Two-electron density-matrix bounds for H₂CBCH₂ with B–C1 at 2.1 Å, (5e, 6o)

The model geometry is D2, with these bond lengths in Å: each B–C 1.44; C1–H1, C1–H2, C2–H3, C2–H4 1.09. Angles: C1–B–C2 180°, H1–C1–B 122°. Dihedrals: H1–C1–C2–H3 29°, H2–C1–C2–H3 −151°. From there B–C1 is set to 2.1 Å, the pieces moving rigidly. H is the Coulomb Hamiltonian of 5 electrons in the 6 natural orbitals of a ²B CASSCF/cc-pVDZ solution, with 8 inner orbitals (6 a, 2 b) kept full. This finite model is defined by its integrals in double precision, and its lower bounds say nothing about the continuum.

Orbitals (C2 labels; main atomic weights; outer means beyond the valence shells):
1 (a): σ(B–C1); C1 2p 39%, B 2p 27%, B 2s 20%
2 (b): π(B–C2); C2 2p 54%, B 2p 44%
3 (b): C1 2p
4 (b): π*(B–C2); B 2p 56%, C2 2p 42%
5 (a): σ*(B–C1); C1 2p 31%, B 2s 28%, B 2p 23%
6 (b): outer C1 p

The determinant Φ with occupations |221000⟩ and unpaired spins up lies at −102.5613 hartree. E is H's lowest doublet eigenvalue, in millihartree (mEh) from there, and −E will be called the correlation energy. How closely does each positivity condition bound E, and what does it forbid?

Energy bounds are rounded outwards (lower ones down, upper ones up). The gaps and percentages that follow come from the printed numbers, and are rounded down where marked ≥.

⟨H⟩ is linear in the one- and two-electron density matrices (the moments), so its minimum under conditions that every state obeys is a lower bound, here certified in interval arithmetic. The minimizing moments are called the optimum. With annihilators a, occupations n = a†a and their total N, ⟨B†B⟩ ≥ 0 for any linear combination B of monomials aa (D), a†a† (Q) or a†a (G). For aaa (T1) or a†aa (T2), the three-electron terms cancel in ⟨B†B + BB†⟩ ≥ 0. With S_z = S = 1/2, the sum rules are ⟨X(N↑ − 3)⟩ = ⟨X(N↓ − 2)⟩ = ⟨XS₊⟩ = 0 for X = 1 or a†a. They fix 3 ↑↑, 6 ↑↓ and 1 ↓↓ electron pairs, and 3, 12 and 6 hole pairs. The 500 distinct moments fill blocks of these sizes.
operators | A | B
D, Q, ΔS_z = 0 | 20 | 16
D, Q, ΔS_z = ±1 | 7 | 8
G, ΔS_z = 0 | 40 | 32
G, ΔS_z = ±1 | 20 | 16
T1, ΔS_z = ±1/2 | 46 | 44
T1, ΔS_z = ±3/2 | 12 | 8
T2, ΔS_z = ±1/2 | 150 | 156
T2, ΔS_z = ±3/2 | 46 | 44

H couples Φ by V = 115 mEh to a function with occupations |201200⟩ that lies Δ = 592 above it, so those two alone reach about Δ/2 − √(V² + Δ²/4) = −22. Full CI (108 ²B functions) gives a state Ψ with the leading weights |221000⟩ 0.909, |201200⟩ 0.034, |021020⟩ 0.027, |121010⟩ 0.0099, |111110⟩ 0.0046, |120011⟩ 0.0039 and occupations 1.922, 1.913, 0.997, 0.086, 0.078, 0.005. Ψ proves E ≤ −65.8210 and is numerically exact, so a lower bound's gap to that is its own slack. Among cheaper upper bounds, CISD (45 functions) gives −62.9, CISDT (88 functions) gives −63.7 and CISDTQ (106 functions) gives −65.8189, with excitations counted by orbital occupations.

In the ladder, Pauli caps each spin orbital at one electron. An eigenvalue is the least value of a condition's mean square over B with coefficients of norm 1, and the last column has those below −10⁻⁵ of the next two conditions, at each optimum.
conditions | E ≥ | gap | gap over −E | seconds | eigenvalues
D | −1099 | 1033.179 | 1570% | 0.1 | Q −1.5, G −3.8
D+Pauli | −851 | 785.179 | 1193% | 0.2 | Q −0.99, G −2.5
DQ | −248.2 | 182.379 | 277% | 0.2 | G −0.73, T1 −0.40
DG | −71.11 | 5.289 | 8.0% | 0.3 | Q −0.023, T1 −0.023
DQG | −70.21 | 4.389 | 6.7% | 0.3 | T1 −0.0088, T2 −0.014
DQG+T1 | −66.781 | 0.960 | 1.5% | 0.5 | T2 −0.0011
DQG+T2 | −65.9065 | 0.0855 | 0.13% | 2.8 | T1 −0.00006
DQG+T1+T2 | −65.8977 | 0.0767 | 0.12% | 3.3 | –

D alone lets orbital 2 [π(B–C2)] hold 2.27 electrons, and Pauli closes 24% of the D gap.

The D+Pauli optimum violates Q, for example on orbital 2 [π(B–C2)]. For B = a†₂↑a†₂↓, B†B = (1−n₂↑)(1−n₂↓) = 1 − n₂↑ − n₂↓ + n₂↑n₂↓ has the mean 0.038 in Ψ, but −0.851 in that optimum. In all, Q closes 77% of the D+Pauli gap. Imposing this inequality alone gives E ≥ −714, or 23% of the gain from Q.

The DQ optimum violates G, for example on orbitals 2 [π(B–C2)], 3 [C1 2p] and 4 [π*(B–C2)]. Take B₁ = a†₃↑a₂↓ and B₂ = a†₃↑a₄↓.
rounded mean of | Ψ | DQ
B₁†B₁ = n₂↓(1−n₃↑) = n₂↓ − n₂↓n₃↑ | 0.012 | 0.170
B₂†B₂ = (1−n₃↑)n₄↓ = n₄↓ − n₃↑n₄↓ | 0.002 | −0.013
B₁†B₂ = (1 − n₃↑)a†₂↓a₄↓ | 0.000 | 0.185
The last column's −0.013 for B₂ is already impossible, and the cross term makes it worse. For B = B₁ − B₂, ⟨B†B⟩ = 0.170 − 0.013 − 2×0.185 = −0.213, against 0.014 in Ψ. In all, G closes 98% of the DQ gap. Imposing this 2×2 block alone gives E ≥ −246.4, or 1.0% of the gain from G. All of G on these 3 orbitals gives E ≥ −240.2, or 4.5% of that gain.

The DG optimum violates Q, for example on orbitals 1 [σ(B–C1)], 2 [π(B–C2)], 4 [π*(B–C2)] and 5 [σ*(B–C1)]. Take B₁ = a†₄↑a†₄↓, B₂ = a†₅↑a†₅↓, B₃ = a†₂↑a†₂↓ and B₄ = a†₁↑a†₁↓.
rounded mean of | Ψ | DG
B₁†B₁ = (1−n₄↑)(1−n₄↓) = 1 − n₄↑ − n₄↓ + n₄↑n₄↓ | 0.951 | 0.949
B₂†B₂ = (1−n₅↑)(1−n₅↓) = 1 − n₅↑ − n₅↓ + n₅↑n₅↓ | 0.951 | 0.947
B₃†B₃ = (1−n₂↑)(1−n₂↓) = 1 − n₂↑ − n₂↓ + n₂↑n₂↓ | 0.038 | 0.037
B₄†B₄ = (1−n₁↑)(1−n₁↓) = 1 − n₁↑ − n₁↓ + n₁↑n₁↓ | 0.029 | 0.031
B₁†B₂ = a₄↓a₄↑a†₅↑a†₅↓ = a†₅↑a†₅↓a₄↓a₄↑ | 0.003 | 0.015
B₁†B₃ = a₄↓a₄↑a†₂↑a†₂↓ = a†₂↑a†₂↓a₄↓a₄↑ | −0.184 | −0.187
B₁†B₄ = a₄↓a₄↑a†₁↑a†₁↓ = a†₁↑a†₁↓a₄↓a₄↑ | −0.011 | −0.048
B₂†B₃ = a₅↓a₅↑a†₂↑a†₂↓ = a†₂↑a†₂↓a₅↓a₅↑ | −0.007 | −0.037
B₂†B₄ = a₅↓a₅↑a†₁↑a†₁↓ = a†₁↑a†₁↓a₅↓a₅↑ | −0.163 | −0.169
B₃†B₄ = a₂↓a₂↑a†₁↑a†₁↓ = a†₁↑a†₁↓a₂↓a₂↑ | 0.003 | −0.003
For B = B₁ + B₂ + 4B₃ + 4B₄, the last column gives ⟨B†B⟩ = 0.949 + 0.947 + 16×0.037 + 16×0.031 + 2×0.015 − 8×0.187 − 8×0.048 − 8×0.037 − 8×0.169 − 32×0.003 = −0.610, against 0.156 in Ψ. In all, Q closes 17% of the DG gap. Imposing this 4×4 block alone gives E ≥ −70.85, or 29% of the gain from Q. All of Q on these 4 orbitals gives E ≥ −70.56, or 61% of that gain.

The DQG optimum violates T1, for example on orbitals 1 [σ(B–C1)], 2 [π(B–C2)], 4 [π*(B–C2)] and 5 [σ*(B–C1)]. Take B₁ = a₅↓a₅↑a₂↑ and B₂ = a₅↑a₄↓a₁↑ (braces are anticommutators).
rounded mean of | Ψ | DQG
{B₁†, B₁} = n₂↑n₅↑n₅↓ + (1−n₂↑)(1−n₅↑)(1−n₅↓) = 1 − n₂↑ − n₅↑ − n₅↓ + n₂↑n₅↑ + n₂↑n₅↓ + n₅↑n₅↓ | 0.0642 | 0.0631
{B₂†, B₂} = n₁↑n₄↓n₅↑ + (1−n₁↑)(1−n₄↓)(1−n₅↑) | 0.0031 | 0.0007
{B₁†, B₂} = −[n₅↑ + (1−n₅↑)]a†₂↑a†₅↓a₄↓a₁↑ = −a†₂↑a†₅↓a₄↓a₁↑ | 0.0124 | 0.0166
In the last column the cross term's size exceeds the Cauchy–Schwarz limit √(0.0631×0.0007) = 0.0066. For B = B₁ − 3B₂, ⟨B†B + BB†⟩ = 0.0631 + 9×0.0007 − 6×0.0166 = −0.0302, against 0.0177 in Ψ. In all, T1 closes 78% of the DQG gap. Imposing this 2×2 block alone gives E ≥ −70.14, or 2.0% of the gain from T1. All of T1 on these 4 orbitals gives E ≥ −68.77, or 42% of that gain.

The DQG optimum violates T2, for example on orbitals 1 [σ(B–C1)], 2 [π(B–C2)], 4 [π*(B–C2)] and 5 [σ*(B–C1)]. Take B₁ = a†₄↓a₅↓a₅↑ and B₂ = a†₂↑a₅↑a₁↑.
rounded mean of | Ψ | DQG
{B₁†, B₁} = (1−n₄↓)n₅↑n₅↓ + n₄↓(1−n₅↑)(1−n₅↓) = n₄↓ − n₄↓n₅↑ − n₄↓n₅↓ + n₅↑n₅↓ | 0.0630 | 0.0614
{B₂†, B₂} = n₁↑(1−n₂↑)n₅↑ + (1−n₁↑)n₂↑(1−n₅↑) | 0.0034 | 0.0016
{B₁†, B₂} = −[n₅↑ + (1−n₅↑)]a†₂↑a†₅↓a₄↓a₁↑ = −a†₂↑a†₅↓a₄↓a₁↑ | 0.0124 | 0.0166
In the last column the cross term's size exceeds the Cauchy–Schwarz limit √(0.0614×0.0016) = 0.0099. For B = B₁ − 3B₂, ⟨B†B + BB†⟩ = 0.0614 + 9×0.0016 − 6×0.0166 = −0.0238, against 0.0192 in Ψ. In all, T2 closes 98% of the DQG gap. Imposing this 2×2 block alone gives E ≥ −70.17, or 0.9% of the gain from T2. All of T2 on these 4 orbitals gives E ≥ −68.59, or 38% of that gain.

The DQG+T1 optimum violates T2, for example on orbitals 3 [C1 2p], 4 [π*(B–C2)], 5 [σ*(B–C1)] and 6 [outer C1 p]. Take B₁ = a†₅↓a₆↑a₅↑, B₂ = a†₆↓a₆↑a₄↑ and B₃ = a†₆↓a₆↑a₃↑.
rounded mean of | Ψ | DQG+T1
{B₁†, B₁} = n₅↑(1−n₅↓)n₆↑ + (1−n₅↑)n₅↓(1−n₆↑) = n₅↓ − n₅↑n₅↓ + n₅↑n₆↑ − n₅↓n₆↑ | 0.00641 | 0.00674
{B₂†, B₂} = n₄↑n₆↑(1−n₆↓) + (1−n₄↑)(1−n₆↑)n₆↓ | 0.00044 | 0.00048
{B₃†, B₃} = n₃↑n₆↑(1−n₆↓) + (1−n₃↑)(1−n₆↑)n₆↓ | 0.00042 | 0.00010
{B₁†, B₂} = −[n₆↑ + (1−n₆↑)]a†₅↑a†₆↓a₅↓a₄↑ = −a†₅↑a†₆↓a₅↓a₄↑ | 0.00045 | 0.00053
{B₁†, B₃} = −[n₆↑ + (1−n₆↑)]a†₅↑a†₆↓a₅↓a₃↑ = −a†₅↑a†₆↓a₅↓a₃↑ | 0.00057 | 0.00091
{B₂†, B₃} = [n₆↑(1−n₆↓) − (1−n₆↑)n₆↓]a†₄↑a₃↑ = (n₆↑ − n₆↓)a†₄↑a₃↑ | −0.00009 | −0.00024
For B = B₁ − 2B₂ − 4B₃, the last column gives ⟨B†B + BB†⟩ = 0.00674 + 4×0.00048 + 16×0.00010 − 4×0.00053 − 8×0.00091 − 16×0.00024 = −0.00298, against 0.00709 in Ψ. In all, T2 closes 92% of the DQG+T1 gap. Imposing this 3×3 block alone gives E ≥ −66.774, or 0.8% of the gain from T2. All of T2 on these 4 orbitals gives E ≥ −66.761, or 2.3% of that gain.

The optima's moments, here and above, are uncertified. In this selection, n with no arrow counts both spins, and S is an orbital's spin.
rounded mean of | Ψ | DQG+T1+T2 | DQG+T1 | DQG | DQ
n₁ | 1.922 | 1.922 | 1.920 | 1.916 | 1.525
n₂ | 1.913 | 1.912 | 1.909 | 1.901 | 1.380
n₃ | 0.997 | 0.997 | 0.997 | 0.999 | 1.007
n₄ | 0.086 | 0.086 | 0.088 | 0.092 | 0.568
n₅ | 0.078 | 0.078 | 0.080 | 0.084 | 0.475
n₆ | 0.005 | 0.005 | 0.006 | 0.007 | 0.045
a†₄↑a†₄↓a₂↓a₂↑ | −0.184 | −0.184 | −0.184 | −0.188 | −0.110
a†₅↑a†₅↓a₁↓a₁↑ | −0.163 | −0.164 | −0.165 | −0.169 | −0.231
a†₆↑a†₆↓a₁↓a₁↑ | −0.012 | −0.012 | −0.016 | −0.018 | −0.040
S₃·S₅ | −0.005 | −0.005 | −0.005 | −0.006 | −0.113
S₁·S₃ | −0.005 | −0.005 | −0.005 | −0.006 | −0.068

So −65.8977 ≤ E ≤ −65.8210. CISD provably holds at least 62.9/70.21 ≥ 89.5% of the correlation energy by DQG, and 62.9/65.8977 ≥ 95.4% by DQG+T1+T2.